Gap of a frustration-free condensate with 4 modes

N bosons with annihilators a, b, c, d have the Hamiltonian H/N, where H = B₁†B₁ + B₂†B₂ + B₃†B₃ + B₄†B₄ + B₅†B₅ + B₆†B₆ and
B₁ = a² − 4b²
B₂ = ab − 2d²
B₃ = ac − 4bd
B₄ = ad − cd
B₅ = 2b² − bc
B₆ = bc − cd
Bound the least nonzero level Δ as N → ∞.

All bounds are rounded outwards (lower ones down, upper ones up). The percentage width comes from the printed bounds.

H is a sum of positive terms hᵢⱼ, one for each pair of particles. On monomials in the creation operators it acts by differentiation, and is an integer matrix. Two particles: H = [[2,0,−8,0,0], [0,1,0,0,−1], [−8,0,40,−2,0], [0,0,−4,2,−1], [0,−1,0,−1,2]] on a²,ad,b²,bc,cd; H = [[1,−4], [−2,8]] on ab,d²; H = [[1,−4], [−4,16]] on ac,bd; and H = 0 on any other pair. So a pair term has norm at most 41.809.

Upper bounds. A condensate φ on which every B vanishes has zero energy. Move one boson to an eigenvector of the weighted sum of ∇B∇Bᵀ/|φ|². That state is an eigenstate of H/N up to an error of order 1/√N, so each nonzero eigenvalue x is at least Δ. For example, by amplitudes a:b:c:d,
0:0:1:0 has [[1,0,0,0], [0,2,0,−1], [0,0,0,0], [0,−1,0,2]], x(x − 1)²(x − 3) = 0, so Δ ≤ 1.
2:1:2:1 has [[22,−38,3,−12], [−38,92,−10,4], [3,−10,6,−8], [−12,4,−8,36]]/10, x(100x³ − 1560x² + 5251x − 2732) = 0, so Δ ≤ 0.6354.

Lower bounds. H² sums products of pair terms that coincide (≥ 0), share one particle (T) or are disjoint (R ≥ 0). If T + tR ≥ κH for n particles and some fixed t, averaging over the n-subsets of N particles gives T + tR(n − 3)/(N − 3) ≥ κH(N − 2)/(n − 2). For large N the left side is at most H², so Δ ≥ κ/(n − 2).

Lower bounds on Δ as n grows. Knabe's version uses only the n-particle gap ε and the pair term's norm, and the other columns are κ/(n − 2):
n | largest matrix | gap ε of H ≥ | Knabe (ε − 41.809)/(n − 2) | t = 0 | t = 1 | t = 100 | seconds
3 | 19 | 0.3576 | none | fails (≈ −12) | fails (≈ −12) | fails (≈ −12) | 0.02
4 | 34 | 0.8951 | none | fails (≈ −6.7) | fails (≈ −5.8) | fails (≈ −2.1) | 0.02
5 | 55 | 1.397 | none | fails (≈ −4.5) | fails (≈ −3.5) | 0.197 | 0.03
7 | 119 | 2.43 | none | fails (≈ −2.7) | fails (≈ −1.8) | 0.495 | 0.06
10 | 285 | 4.196 | none | fails (≈ −1.7) | fails (≈ −0.89) | 0.603 | 0.3

So 0.603 ≤ Δ ≤ 0.6354, a width of 5.1% of the upper bound. A worst state (uncertified) at n = 10, t = 100 has mean composition 39:9:44:8%, against 40:10:40:10% for the best condensate above.